Raising a lower bound one Pauli string at a time: 6 electrons in 6 orbitals of methyl isocyanate with its C1–N bond stretched to 3.30 Å

Methyl isocyanate (C₂H₃NO, SMILES CN=C=O, with its heavy atoms numbered from the left), with its C1–N bond stretched from 1.41 to 3.30 Å. Bond lengths in Å: N–C3 1.19; C1–H5, C1–H6 1.09. We keep 6 electrons in 6 delocalized RHF/6-31G orbitals, named by their main parts, and freeze the other 24. Filled in the mean field: 1 = σ(C1–H5) + σ(C1–H6), 2 = σ(C1–H5) − σ(C1–H6), 3 = σ(C1–N–C3). Empty: 4 = σ*(C1–N), 5 = σ*(C1–H5) + σ*(C1–H6), 6 = σ*(C1–H5) − σ*(C1–H6).

We keep only the states in which each of the orbital pairs (1, 5), (2, 6) and (3, 4) holds one up and one down electron. Each electron is then a qubit, which is 0 in the first orbital of its pair and 1 in the second. Qubits 1, 2 and 3 are the pairs' up electrons, and 4, 5 and 6 their down electrons. Leaving out states can only raise the energy, so a lower bound for these qubits is not one for the whole active space. In Pauli strings, with rounded coefficients in millihartree and without its constant or any very small terms, H is defined as the average of this sum and its image under the exchange of qubits 1 ↔ 4, 2 ↔ 5 and 3 ↔ 6:
66 X1 − 932 Z1 + 117 X2 − 761 Z2 + 166 X3 − 330 Z3 − 5 X1X2 + 17 X1Z2 − 56 Y1Y2 − 10 Z1X2 − 55 Z1Z2 + 43 X1X3 − 55 X1Z3 + 4 Z1X3 − 5 Z1Z3 + 109 X1X4 + 38 X1Z4 + 12 Z1Z4 + 159 X1X5 + 11 X1Z5 + 29 Z1X5 + 11 Z1Z5 + 57 X1X6 − 76 X1Z6 + 14 Z1X6 − 18 Z1Z6 + 49 X2X3 − 64 X2Z3 + 122 X2X5 + 3 X2Z5 + 7 Z2Z5 + 58 X2X6 − 75 X2Z6 + 86 X3X6 − 185 X3Z6 + 107 Z3Z6

E₀ is the lowest eigenvalue of this H. Its energy is linear in the moments, the expectation values of Pauli strings. As H is real, we can take the state to be real, so that strings with an odd number of Y's have moment zero. We also average the state over the exchange, so that a string and its image have the same moment. Minimizing ⟨H⟩ over all values of the moments that meet a chosen set of necessary conditions is a semidefinite program, and gives a lower bound (the moment or sum-of-squares hierarchy, or bootstrap).

The conditions that we impose are:
- Box bounds: every moment is within ±1.
- The square O†O has ⟨O†O⟩ ≥ 0 for every real combination O of the operators in a chosen basis, so that their moment matrix ⟨A†B⟩ is positive semidefinite. The basis can hold 1 and any string on one or two qubits, times i if it has an odd number of Y's. Products follow from X² = Y² = Z² = 1, XY = iZ, YZ = iX and ZX = iY. A moment enters the program when it first appears in H or in a condition, so a larger basis can bring new unknowns. So we test a candidate on the known part of its matrix, leaving out the operators whose products with it are new moments.

This H is small enough to diagonalize, so we do that first. To make a trial state, we take the main kets of the exact lowest state, and optimize and round their amplitudes. This trial state, which we don't normalize, gives an upper bound. Its kets give the qubits in order, with Z = 1 on 0 and Z = −1 on 1.
ψ = 200|000000⟩ − 43|001001⟩ + 37|001000⟩ + 35|000001⟩ − 15|010010⟩ − 11|100100⟩ − 9|010100⟩ − 9|100010⟩ − 7|001010⟩ − 7|010001⟩ − 6|001100⟩ − 6|100001⟩ − 4|011000⟩ − 4|000011⟩ − 3|101000⟩ + 3|101001⟩ + 3|011001⟩ − 3|000101⟩ + 3|001101⟩ + 3|001011⟩ + 3|011011⟩ − 2|100000⟩ − 2|000100⟩ − 2|101100⟩ − 2|011100⟩ − 2|011010⟩ − 2|100101⟩ + 2|101101⟩ + 2|011101⟩ − 2|010011⟩ + 2|101011⟩ + |110110⟩
Its energy is U ≈ −2010.071, and its correlation energy, counted from its first ket, is 46. By the gap we mean U minus the lower bound, and by a gain or loss a rise or fall of the lower bound. We also use E₀ to judge our progress and decide when to stop.

We start with these operators in the basis:
Basis: 1, X1, iY1, Z1, X2, iY2, Z2, X3, iY3, Z3, X4, iY4, Z4, X5, iY5, Z5, X6, iY6, Z6
The bound is then −2060.3.

At each step we look for single operators or small groups that would rule out the current minimizer, and shortlist them, mainly by cheap estimates that use ψ. We try each candidate by solving again, and keep the one that raises the bound most per operator. Those that we show or work through are picked afterwards: the winner, and a sample that favours large gains and violations. Choices are made before rounding, and ties or very near ties are broken arbitrarily. Gains, losses and computed bounds follow from the rounded gaps, so a very small gain or loss shows as zero. Moments, matrix entries, weights and other diagnostics are each rounded from unrounded values, so they can disagree in the last digits, or show as zero when small. Numbers are computed in floating point unless they are called proved. Proved bounds are rounded outwards, and the windows between them come from the printed numbers, as do percentages. By the minimizer we mean the optimal moments, taken near their analytic centre if they aren't unique.

The dual solution is a certificate: it writes ⟨H⟩ as the bound plus nonnegative terms, such as weighted squares. A term's slack is its value in ψ, so the slacks add up to the gap and show where the bound, or ψ, falls short. In a tight certificate, an operator's square can therefore have a large weight only if the operator nearly annihilates ψ. A certificate's split into squares isn't unique, so squares that we quote in different places can come from different splits. If a square averages to −v at the minimizer, forcing it up to zero should raise the bound by about kv²/2, where k is its stiffness. A new operator often gains more than that, since it allows other squares too. One extra solve gives the stiffness of every square: 1/k = gᵀ(∇²Φ)⁻¹g, where g is the gradient of that average with respect to the independent moments, and Φ = −μ Σ log det is the interior-point solver's barrier, summed over the blocks and scalar inequalities, at the central path's point with μ = gap/200.

Step 1. The gap is 50.2. We try 29 candidates, and show 10.
(a) The minimizer has ⟨Z3Z6⟩ = −0.20 (0.87 in ψ), ⟨X3X6⟩ = −0.77 (−0.32 in ψ; coefficient 86 in ⟨H⟩, counting every term with this moment), ⟨Y3Y6⟩ = 0.77 (0.45 in ψ; coefficient 0 in ⟨H⟩) and ⟨Z3⟩ = 0.63. For O = iY3 − iY6 − X3Z6 + 0.8 X3,
⟨O†O⟩ = 3.64 − 2⟨Y3Y6⟩ + 2⟨Z3Z6⟩ − 3.2⟨Z3⟩ + 2⟨X3X6⟩ = 3.64 − 1.54 − 0.40 − 2.02 − 1.54 = −1.86, against 1.1 in ψ.
Adding X3Z6 would bring in 8 new moments, and give the enlarged matrix the lowest eigenvalue −0.52, whose eigenvector's square has stiffness 100, which suggests a gain of 14. It gains 39.9.
(b) For O = iY3X6 + 0.8 Z3 + 0.8 Z6,
⟨O†O⟩ = 2.28 + 1.6⟨X3X6⟩ − 1.6⟨Y3Y6⟩ + 1.28⟨Z3Z6⟩ = 2.28 − 1.23 − 1.23 − 0.26 = −0.44, against 2.2 in ψ.
Adding iY3X6 would bring in 4 new moments, and give eigenvalue −0.64 and stiffness 87, so we expect 18. It gains 8.2.
Gains from other candidates: Z2Z3 → 0.6; X3X6 → 16.5; iX3Y6 → 8.2; Y3Y6 → 8.6; Z3X6 → 39.9; iZ3Y6 → 7.3; Z3Z6 → 13.8; Z5Z6 → 0.6.
We keep X3Z6. To see why X3Z6 and X3 go together, note that X3Z6|000000⟩ = X3|000000⟩. So this ket of ψ is annihilated by X3Z6 − X3. Its square averages to 0.29 in ψ, against 1.0 for X3Z6 alone. The new certificate has X3Z6 in the square of X3 − 0.63 X3Z6 + 0.58 iY3 + 0.54 + …, with weight 100, and its cross terms with X3Z6 supply −68 of the coefficient −185 of ⟨X3Z6⟩ in ⟨H⟩.

Step 2. The gap is 10.27. We try 29 candidates, and show 6.
Terms with most slack, taking at most one from each block: the square of X3 − 0.64 X3Z6 + 0.59 iY3 + 0.51 + … with weight 90 has 5.0.
The minimizer has ⟨Z3Z6⟩ = 0.15 (0.87 in ψ) and ⟨Z3⟩ = 0.67. For O = Z3 + Z6 − Z3Z6 − 1,
⟨O†O⟩ = 4 + 4⟨Z3Z6⟩ − 8⟨Z3⟩ = 4.00 + 0.60 − 5.36 = −0.76, against 0.67 in ψ.
Adding Z3Z6 would bring in 4 new moments, and give eigenvalue −0.21 and stiffness 120, so we expect 2.6. It gains 4.83.
Other candidates:
add | lowest eigenvector of the enlarged matrix | eigenvalue −v | eigenvector's square in ψ | k | kv²/2 | gain
iY1Z4 | 0.8 iY1 + 0.4 X1 − 0.4 iY1Z4 + 0.1 X4 + … | −0.016 | 0.0028 | 22000 | 2.8 | 1.98
iZ1Y5 | 0.8 iY5 + 0.5 X5 − 0.4 iZ1Y5 + 0.1 X1 + … | −0.013 | 0.0030 | 30000 | 2.5 | 1.56
Z2Z4 | 0.5 Z2Z4 − 0.5 Z2 − 0.5 Z4 + 0.5 + … | −0.036 | 0.0078 | 4100 | 2.7 | 1.03
iY3Z6 | 0.5 X3Z6 − 0.5 X3 + 0.5 iY3Z6 − 0.5 iY3 + … | −0.26 | 0.020 | 190 | 6.4 | 5.41
Z3X6 | 0.5 X3 + 0.5 X6 − 0.3 X3Z6 − 0.3 Z3X6 + … | −0.012 | 0.022 | 2000 | 0.14 | 0.15
We keep iY3Z6. Note that iY3Z6|000000⟩ = −X3Z6|000000⟩. So this ket of ψ is annihilated by iY3Z6 + X3Z6. Its square averages to 0.29 in ψ, against 1.0 for iY3Z6 alone. The new certificate has iY3Z6 in the square of X3Z6 + 0.69 iY3Z6 − 0.63 X3 + 0.48 Z6 + …, with weight 34.

Step 3. The gap is 4.86. We try 29 candidates, and show 8.
Terms with most slack: the square of Z4 − 0.74 Z5 + 0.65 Z1 − 0.59 Z2 + … with weight 17 has 1.4.
The off-diagonal moments that lower the minimizer's energy most, relative to ψ, are ⟨X1X5⟩ = −0.101 (−0.083 in ψ; coefficient 159 in ⟨H⟩), ⟨X2X5⟩ = −0.163 (−0.142 in ψ; coefficient 122 in ⟨H⟩), ⟨X1X4⟩ = −0.127 (−0.106 in ψ; coefficient 109 in ⟨H⟩) and ⟨X2⟩ = −0.039 (−0.021 in ψ; coefficient 117 in ⟨H⟩).
The minimizer has ⟨Z1Z2⟩ = 0.998 (0.970 in ψ), ⟨X1X2⟩ = 0.02, ⟨X1X5⟩ = −0.10 and ⟨X2X5⟩ = −0.16. For O = X5 + iZ4Y5 + 0.2 X2 + 0.1 X1,
⟨O†O⟩ = 2.05 − 2⟨Z1Z2⟩ + 0.4⟨X2X5⟩ + 0.2⟨X1X5⟩ + 0.04⟨X1X2⟩ = 2.050 − 1.996 − 0.064 − 0.020 + 0.001 = −0.029, against 0.037 in ψ.
Adding iZ4Y5 would bring in 5 new moments, and give eigenvalue −0.023 and stiffness 18000, so we expect 4.8. It gains 2.11.
Other candidates:
add | eigenvector | −v | in ψ | k | kv²/2 | gain
iY1Z2 | 0.8 X1 + 0.5 iY1Z2 + 0.3 iY1 + 0.1 X4 + … | −0.019 | 0.011 | 21000 | 3.8 | 2.11
iZ1Y2 | 0.8 X2 + 0.6 iZ1Y2 + 0.2 iY2 + 0.1 X5 + … | −0.023 | 0.010 | 18000 | 4.8 | 2.11
iY2Z4 | 0.8 iY2 + 0.5 X2 − 0.4 iY2Z4 + 0.1 X4 + … | −0.014 | 0.0029 | 44000 | 4.3 | 1.46
Z2Z4 | 0.5 Z2 + 0.5 Z4 − 0.5 Z2Z4 − 0.5 + … | −0.038 | 0.0078 | 7200 | 5.2 | 1.07
iY2Z5 | 0.8 iY2 + 0.4 X2 − 0.4 iY2Z5 + 0.2 X5 + … | −0.023 | 0.0030 | 10000 | 2.6 | 1.52
Z2Z5 | 0.5 Z2Z5 − 0.5 Z2 − 0.5 Z5 + 0.5 + … | −0.044 | 0.021 | 2500 | 2.4 | 0.71
X4Z5 | 0.8 iY4 + 0.5 X4Z5 + 0.3 X4 − 0.1 iY1 + … | −0.019 | 0.011 | 21000 | 3.8 | 2.04
We keep iZ4Y5.

Step 4. The gap is 2.747. We try 30 candidates, and show 9.
Off the diagonal, the energy is lowered most by ⟨X2⟩ = −0.042 (−0.021 in ψ; coefficient 117 in ⟨H⟩), ⟨X3Z6⟩ = 0.403 (0.393 in ψ; coefficient −185 in ⟨H⟩), ⟨X1X5⟩ = −0.093 (−0.083 in ψ; coefficient 159 in ⟨H⟩) and ⟨X3⟩ = 0.242 (0.250 in ψ; coefficient 166 in ⟨H⟩).
The minimizer has ⟨Z2Z5⟩ = 0.923 (0.99 in ψ), ⟨Z2⟩ = 0.979 and ⟨Y2Y5⟩ = 0.159. For O = iY2 + 0.5 X2 − 0.5 iY2Z5 − 0.2 iY5,
⟨O†O⟩ = 1.54 − 2⟨Z2⟩ − 0.4⟨Y2Y5⟩ + 0.5⟨Z2Z5⟩ = 1.540 − 1.958 − 0.064 + 0.462 = −0.020, against 0.0094 in ψ.
Adding iY2Z5 would bring in 5 new moments, and give eigenvalue −0.018 and stiffness 3800, so we expect 0.62. It gains 0.402.
Other candidates:
add | eigenvector | −v | in ψ | k | kv²/2 | gain
Z1X3 | 0.6 Z1 + 0.6 Z1X3 − 0.4 X3 − 0.4 + … | −0.029 | 0.015 | 270 | 0.11 | 0.111
iX1Y4 | 0.6 Z4 + 0.6 Z1 + 0.1 iX1Y4 − 0.3 + … | −0.018 | 0.013 | 3100 | 0.50 | 0.475
X1Z4 | 0.8 X1 + 0.5 iY1 − 0.4 X1Z4 − 0.1 iY4 + … | −0.011 | 0.0021 | 15000 | 0.91 | 0.362
iY1X4 | 0.6 Z4 + 0.6 Z1 + 0.1 iY1X4 − 0.3 + … | −0.018 | 0.013 | 3100 | 0.50 | 0.473
Z1X4 | 0.8 X4 + 0.5 iY4 − 0.4 Z1X4 − 0.1 iY1 + … | −0.011 | 0.0021 | 15000 | 0.91 | 0.328
iZ1Y4 | 0.8 iY4 + 0.4 X4 − 0.4 iZ1Y4 + 0.1 X1 + … | −0.012 | 0.0018 | 14000 | 1.0 | 0.385
X2Z5, iY2Z5 | 0.5 iY2 − 0.5 iY2Z5 + 0.5 X2 − 0.5 X2Z5 + … | −0.059 | 0.0002 | 460 | 0.80 | 0.404
Z2Z5 | 0.5 Z2Z5 − 0.5 Z2 − 0.5 Z5 + 0.5 + … | −0.035 | 0.021 | 530 | 0.32 | 0.112
We keep iX1Y4.

Step 5. The gap is 2.272. We try 29 candidates, and show 6.
Terms with most slack: the square of X5 + 0.89 iY5 + 0.83 X4 + 0.8 iY4 + … with weight 192 has 1.0.
add | eigenvector | −v | in ψ | k | kv²/2 | gain
iY1Z5 | 0.7 iY1 + 0.6 X1 + 0.2 X5 − 0.2 iY1Z5 + … | −0.0021 | 0.0017 | 49000 | 0.11 | 0.419
iZ1Y5 | 0.7 iY5 + 0.6 X5 − 0.3 iZ1Y5 + 0.2 + … | −0.0030 | 0.0015 | 22000 | 0.10 | 0.370
Z2X4 | 0.7 X4 + 0.6 iY4 − 0.2 iY2 − 0.2 Z2X4 + … | −0.0017 | 0.0013 | 54000 | 0.078 | 0.255
X2Z5 | 0.8 X2 + 0.4 iY2 − 0.4 X2Z5 − 0.2 iY5 + … | −0.018 | 0.0030 | 5600 | 0.91 | 0.244
X2Z5, iY2Z5 | 0.5 iY2 − 0.5 iY2Z5 + 0.5 X2 − 0.5 X2Z5 + … | −0.060 | 0.0002 | 590 | 1.1 | 0.422
Z2Z5 | 0.5 Z2Z5 − 0.5 Z2 − 0.5 Z5 + 0.5 + … | −0.037 | 0.021 | 730 | 0.50 | 0.136
We keep iY1Z5. The new certificate has iY1Z5 in the square of X5 + 0.9 iY5 + 0.39 iY1 − 0.1 iY1Z5 + …, with weight 379.

Step 6. The gap is 1.853. We try 29 candidates, and show 10.
add | eigenvector | −v | in ψ | k | kv²/2 | gain
iZ1Y2, iY2Z4, iY2Z5 | 0.6 X2 + 0.5 iY2 − 0.5 iY2Z5 + 0.3 iZ1Y2 + … | −0.022 | 0.0062 | 1900 | 0.46 | 0.314
Z1Z4 | 0.5 Z1 − 0.5 Z1Z4 + 0.5 Z4 − 0.5 + … | −0.0065 | 0.00014 | 3600 | 0.076 | 0.043
Y2Y5 | 0.5 Z5 + 0.5 Z2 − 0.4 Z1 + 0.2 Y2Y5 + … | −0.025 | 0.0047 | 2000 | 0.63 | 0.251
iY2Z5 | 0.8 iY2 + 0.4 X2 − 0.4 iY2Z5 + 0.1 X5 + … | −0.014 | 0.0018 | 4300 | 0.42 | 0.262
iZ2Y5 | 0.6 iY5 + 0.5 X5 − 0.5 iZ2Y5 + 0.3 iZ4Y5 + … | −0.020 | 0.0038 | 2300 | 0.46 | 0.231
Z2Z5 | 0.5 Z2Z5 − 0.5 Z2 − 0.5 Z5 + 0.5 + … | −0.023 | 0.021 | 600 | 0.16 | 0.085
X3X6 | 0.4 X6 + 0.4 iY6 + 0.4 X3 + 0.2 X3X6 + … | −0.0063 | 0.0011 | 7400 | 0.15 | 0.286
iX3Y6 | 0.5 X3Z6 + 0.4 Z6 + 0.1 iX3Y6 − 0.4 + … | −0.0018 | 0.0010 | 40000 | 0.065 | 0.185
Z3X6 | 0.4 X6 + 0.4 X3 − 0.4 Z3 − 0.4 Z3X6 + … | −0.0062 | 0.0034 | 2700 | 0.052 | 0.136
iZ3Y6 | 0.5 X3 + 0.4 X6 − 0.4 Z6 + 0.3 iZ3Y6 + … | −0.0062 | 0.0037 | 3800 | 0.073 | 0.131
We keep X3X6. The new certificate has X3X6 in the square of X3 + 0.75 iY3 + 0.53 X6 + 0.31 X3X6 + 0.88 + …, with weight 37, and its cross terms with X3X6 supply 35 of the coefficient 166 of ⟨X3⟩ in ⟨H⟩.

Step 7. The gap is 1.567. We try 29 candidates, and show 10.
Terms with most slack: the square of X5 + 0.88 iY5 + 0.64 iY1 + 0.63 X1 + … with weight 325 has 0.73.
add | eigenvector | −v | in ψ | k | kv²/2 | gain
Y2Y5 | 0.5 Z5 + 0.5 Z2 − 0.4 Z1 + 0.2 Y2Y5 + … | −0.026 | 0.0047 | 2600 | 0.88 | 0.270
iY2Z5 | 0.8 iY2 + 0.4 X2 − 0.4 iY2Z5 + 0.1 X5 + … | −0.015 | 0.0019 | 5000 | 0.56 | 0.272
Z2X5, iZ2Y5 | 0.5 iY5 − 0.5 iZ2Y5 − 0.5 Z2X5 + 0.5 X5 + … | −0.049 | 0.0002 | 600 | 0.72 | 0.277
iZ2Y5 | 0.6 iY5 + 0.5 X5 − 0.5 iZ2Y5 + 0.4 iZ4Y5 + … | −0.021 | 0.0039 | 2700 | 0.60 | 0.243
Z2Z5 | 0.5 Z2Z5 − 0.5 Z2 − 0.5 Z5 + 0.5 + … | −0.026 | 0.021 | 740 | 0.25 | 0.105
iY3X4 | 0.6 Z4 + 0.4 Z1 + 0.04 iY3X4 − 0.5 + … | −0.0013 | 0.0093 | 14000 | 0.012 | 0.024
iZ3Y4 | 0.6 Z4 + 0.4 Z1 − 0.08 iZ3Y4 − 0.4 + … | −0.0015 | 0.0079 | 14000 | 0.016 | 0.032
iX4Y5, iY4X5 | 0.6 Z4 − 0.4 Z5 + 0.3 iX4Y5 − 0.3 iY4X5 + … | −0.0082 | 0.010 | 12000 | 0.40 | 0.311
iY4Z5 | 0.5 X5 − 0.5 X4 + 0.4 iZ4Y5 − 0.4 iY4Z5 + … | −0.0011 | 0.0039 | 41000 | 0.025 | 0.042
Z4Z6 | 0.5 Z4 − 0.4 Z4Z6 + 0.4 Z6 − 0.4 X3Z6 + … | −0.0047 | 0.0040 | 470 | 0.005 | 0.002
We keep iY2Z5.

Step 8. The gap is 1.295. We try 29 candidates, and show 8.
add | eigenvector | −v | in ψ | k | kv²/2 | gain
X1Z4, iY1Z4 | 0.5 iY1 − 0.5 iY1Z4 + 0.5 X1 − 0.5 X1Z4 + … | −0.010 | 0.0001 | 11000 | 0.55 | 0.164
iY1Z4 | 0.8 iY1 + 0.5 X1 − 0.3 iY1Z4 + 0.2 X4 + … | −0.0025 | 0.0014 | 110000 | 0.34 | 0.164
iZ1Y4 | 0.8 iY4 + 0.5 X4 − 0.3 iZ1Y4 + 0.2 X1 + … | −0.0026 | 0.00089 | 130000 | 0.44 | 0.169
Z1Z4 | 0.5 Z1 − 0.5 Z1Z4 + 0.5 Z4 − 0.5 + … | −0.010 | 0.0002 | 11000 | 0.55 | 0.108
Y2Y5 | 0.5 Z1 + 0.5 Z4 − 0.4 Z5 − 0.1 Y2Y5 + … | −0.0037 | 0.0044 | 11000 | 0.075 | 0.053
X2Z6, iY2Z6 | 0.5 X2 − 0.5 X2Z6 + 0.5 iY2 − 0.5 iY2Z6 + … | −0.014 | 0.0017 | 180 | 0.018 | 0.026
Z3Z5 | 0.5 Z5 − 0.5 Z3Z5 + 0.4 Z3 − 0.5 + … | −0.010 | 0.0064 | 210 | 0.011 | 0.008
Z5Z6 | 0.5 Z5 − 0.5 Z5Z6 + 0.4 Z6 − 0.4 + … | −0.0092 | 0.0041 | 180 | 0.008 | 0.006
We keep iZ1Y4. The new certificate has iZ1Y4 in the square of X1 + 0.98 iY1 + 0.12 iY4 − 0.11 iZ1Y4 + …, with weight 441.

With 8 operators added, the bound is −2011.197 and the gap is 1.126. We stop here, because little is left to gain in this way.

Putting every allowed operator into the basis would leave a gap of 0.820.

The sum-of-squares certificate for the conditions that we chose, rounded to rational numbers and verified in exact arithmetic, proves E₀ ≥ −2011.198. These are some of its main squares:
weight | operator | slack
462 | X1 + 0.99 iY1 + 0.14 X5 + 0.12 X4 + … | 0.33
379 | X5 + 0.9 iY5 + 0.16 X2 + 0.14 + … | 0.53
44 | X3 + 0.78 iY3 − 0.64 Z6 + 0.82 + … | 0.09
30 | iY3Z6 + 0.76 X3Z6 − 0.64 Z3 + 0.5 iY6 + … | 0.07
28 | X2 + 0.87 iY2 + 0.66 X4 + 0.51 iY4 + … | 0.06
15 | iY4 + 0.9 X4 − 0.17 iY1 − 0.16 iY2Z5 + … | 0.01
Note that X1|000000⟩ = −iY1|000000⟩. So this ket of ψ is annihilated by X1 + iY1. Its square averages to 0.025 in ψ, against 1.0 for X1 alone.
Note that X5|000000⟩ = −iY5|000000⟩. So this ket of ψ is annihilated by X5 + iY5. Its square averages to 0.036 in ψ, against 1.0 for X5 alone.
Note that X3|000000⟩ = −iY3|000000⟩. So this ket of ψ is annihilated by X3 + iY3. Its square averages to 0.29 in ψ, against 1.0 for X3 alone.

With the trial state, we have proved −2011.198 ≤ E₀ ≤ −2010.071, a window of 1.127, or 2.5% of ψ's correlation energy. Our earlier diagonalization gave E₀ ≈ −2010.892, so the lower bound is off by 0.306 and the upper by 0.821.